Onsager's bound for 12 ions in an anisotropic harmonic trap

12 classical point ions move in three dimensions, each of charge q = 1. A pair at distance r has the energy qq′/r, and the trap gives each particle (x² + 9y² + 9z²)/2. Enclose the lowest energy E₀.

Bounds are rounded outwards (lower ones down, upper ones up), and the balanced spring constants down. Gaps come from the printed bounds.

Onsager's idea is to smear each charge over a ball of radius a. By Newton's theorem that can only lower the repulsions, and it adds the self-energy 3q²/(5a). The result is a charged fluid, whose energy is convex in its density, so it can't lie below the fluid's equilibrium.

The fluid. A uniform ellipsoid with charge Q = 12 cancels the trap if its semi-axes have the product 3Q/19 = 36/19 and its depolarizing factors are 1/19, 9/19 and 9/19. The semi-axes X, Y, Z = 3.7222, 0.7135, 0.7135 balance spring constants of 0.9999, 8.9991, 8.9991, just below the true ones, which keeps the bound valid. Its energy is 0.9Q² R_F(X², Y², Z²) = 129.6 × 0.639367 ≈ 82.862, with Carlson's elliptic integral.

Smearing also raises a particle's trap energy by (19/10)qa². The two costs are least at a³ = (3/19)q, when the ball has the fluid's density, and then total 0.9q²/a. So a = 0.5405, and with the unrounded a each particle costs 1.66515. Subtracting 19.982 gives E₀ ≥ 62.880.

The best of 300 numerical descents gives 62.880 ≤ E₀ ≤ 63.778. Smearing adds 0.7011 to each of its second moments Σqx², which the table compares with the fluid's.
axis | fluid's edge | farthest particle | fluid's moment | crystal's | smeared crystal's
x | 3.72 | 2.88 | 33.25 | 32.18 | 32.88
y | 0.71 | 0.37 | 1.222 | 0.5535 | 1.255
z | 0.71 | 0.37 | 1.222 | 0.5953 | 1.296

Overlapping balls account for 14.8% of the gap (uncertified, from unrounded values): 20 pairs within 1.08, the closest at 0.75. The rest is the smeared crystal's energy above the fluid's. Relative to the correlation energy, 19.08, by which the crystal undercuts the 82.862 of the fluid, the gap is 4.7%. Other shapes, each at its best size, do no better:
smearing | lower bound | gap
hollow spheres | 61.88 | 9.9%
Gaussian clouds | 62.20 | 8.3%

By the virial theorem the trap holds a third of E₀, so in any ground state its energy is between 20.960 and 21.260.